Consistent marginals for the fully frustrated transverse-field Ising ladder

Each cell n ∈ ℤ has two spins ½, with Pauli matrices (Xₙ, Yₙ, Zₙ) and (X′ₙ, Y′ₙ, Z′ₙ), and

H = Σₙ [−XₙXₙ₊₁ + X′ₙX′ₙ₊₁ − XₙX′ₙ − Zₙ − Z′ₙ].

Bound the ground-state energy per cell, e, by requiring a cluster's density matrix to look translation invariant.

Gaps and percentages come from the printed, rounded numbers, unless stated otherwise.

On the consecutive sites 1, 1′, 2, 2′, 3 (written 1…3), sharing each term equally among its copies gives

K = −(1/2) (X₁X₂ + X₂X₃ + X₁X′₁ + X₂X′₂ + Z′₁ + Z′₂) + X′₁X′₂ − (1/3) (Z₁ + Z₂ + Z₃),

whose translates add up to H. The sectors of K begin at −2.9194 for even parity of the number of steps down from all spins up and −2.698 for odd. So e ≥ −2.9194 (bounds are verified and rounded outwards). Averaged over translations, the true state has the same reduced density matrix (marginal) on sites 1, 1′, 2 and on 2, 2′, 3, and minimizing ⟨K⟩ under that condition raises the bound to −2.8315. To see what matters, each row below requires one more operator to have the same mean on all its copies in the cluster. Each was picked for its gain and simplicity, from up to 13 tried at that step.

operator | copies' means in the previous optimal density matrix | e ≥ | part of the full gain so far | lost if only this row is dropped (from unrounded values)
Zₙ | 0.83, 0.64, 0.75 | −2.8898 | 34% | 4%
XₙXₙ₊₁ | 0.37, 0.62 | −2.8589 | 69% | 2%
YₙYₙ₊₁ | −0.38, −0.28 | −2.8508 | 78% | 2%
Z′ₙZₙ₊₁ | 0.469, 0.512 | −2.8467 | 83% | 3%
XₙX′ₙZₙ₊₁ | 0.246, 0.170 | −2.8453 | 84% | 3%
ZₙZ′ₙZₙ₊₁ | 0.499, 0.517 | −2.8441 | 86% | 3%
ZₙX′ₙXₙ₊₁ | −0.164, −0.087 | −2.8419 | 88% | 2%

The multipliers of these conditions add terms that cancel between translates. Rounded, they give the certificate

K′ = −0.8 X₁X₂ − 0.2 X₂X₃ + X′₁X′₂ − 0.5 X₁X′₁ − 0.5 X₂X′₂ − 0.2 Z₁ − 0.5 Z₂ − 0.3 Z₃ − 0.5 Z′₁ − 0.5 Z′₂ − 0.2 Y₁Y₂ + 0.2 Y₂Y₃ − 0.2 Z′₁Z₂ + 0.2 Z′₂Z₃ + 0.1 X₁X′₁Z₂ − 0.1 X₂X′₂Z₃ − 0.2 Z₁Z′₁Z₂ + 0.2 Z₂Z′₂Z₃ − 0.1 Z₁X′₁X₂ + 0.1 Z₂X′₂X₃.

The sectors of K′ begin at −2.8471 for even parity and −2.791 for odd. So e ≥ −2.8471. The last row's −2.8419 uses the multipliers before rounding, and the full −2.8315 uses all the conditions, in separate certificates.

Matrix-product states of bond dimension χ give e ≤ −2.627 (χ = 2), −2.662 (χ = 4), −2.664 (χ = 8) and −2.665 (χ = 16 to 32). The best product state found has −2.5756, so the correlation energy is about 0.0894. The table's three lower bounds impose no condition, equal means for the terms of H, and equal marginals. The gap from the third to −2.665 is given relative to the correlation energy.

best cluster tried of each length | states | no condition | terms of H | marginals | gap | time
1…2′ | 16 | −2.921 | −2.921 | −2.921 | 286% | 0.2 s
1…3 | 32 | −2.9194 | −2.858 | −2.8315 | 186% | 0.02 s
1′…4 | 64 | −2.9193 | −2.797 | −2.759 | 105% | 0.03 s
1…4 | 128 | −2.878 | −2.756 | −2.736 | 79% | 0.09 s
1…4′ | 256 | −2.791 | −2.723 | −2.721 | 63% | 0.6 s

Hence −2.721 ≤ e ≤ −2.665. The lower bound comes from the marginals on sites 1…4′, by a separate certificate that is not printed. On sites 1…4′, operators outside H close 3% of the gap left at −2.723.

uncertified mean (a selection) | optimum on 5 spins | on 8 | trial state
XₙXₙ₊₁ | 0.596 | 0.561 | 0.501
X′ₙX′ₙ₊₁ | −0.642 | −0.561 | −0.501
XₙX′ₙ | 0.182 | 0.226 | 0.252
Zₙ | 0.692 | 0.686 | 0.706
Z′ₙ | 0.719 | 0.686 | 0.706
YₙYₙ₊₁ | −0.316 | −0.260 | −0.250
Z′ₙZₙ₊₁ | 0.477 | 0.447 | 0.479
XₙX′ₙZₙ₊₁ | 0.207 | 0.239 | 0.245

The optimum has entropy 0.22 bits on sites 1…3 but 1.20 on 1, 1′, 2, a drop that no translation-invariant state can have. On 1…4′ the drop is 1.2 bits.

With coefficient g on O = Zₙ + Z′ₙ, equal marginals within sites 1…4 and freshly optimized trial states with χ ≤ 16 give:

g | e ≥ | e ≤ | product state | gap | ⟨O⟩ at the optimum | in the trial state
−0.25 | −2.04486 | −2.04139 | −2.04096 | 807% | 0.370 | 0.329
−0.5 | −2.1871 | −2.1634 | −2.1575 | 402% | 0.765 | 0.646
−1 | −2.736 | −2.665 | −2.5756 | 79% | 1.374 | 1.412
−1.5 | −3.509 | −3.465 | −3.202 | 17% | 1.676 | 1.722
−2 | −4.385 | −4.357 | −4.021 | 8.3% | 1.811 | 1.835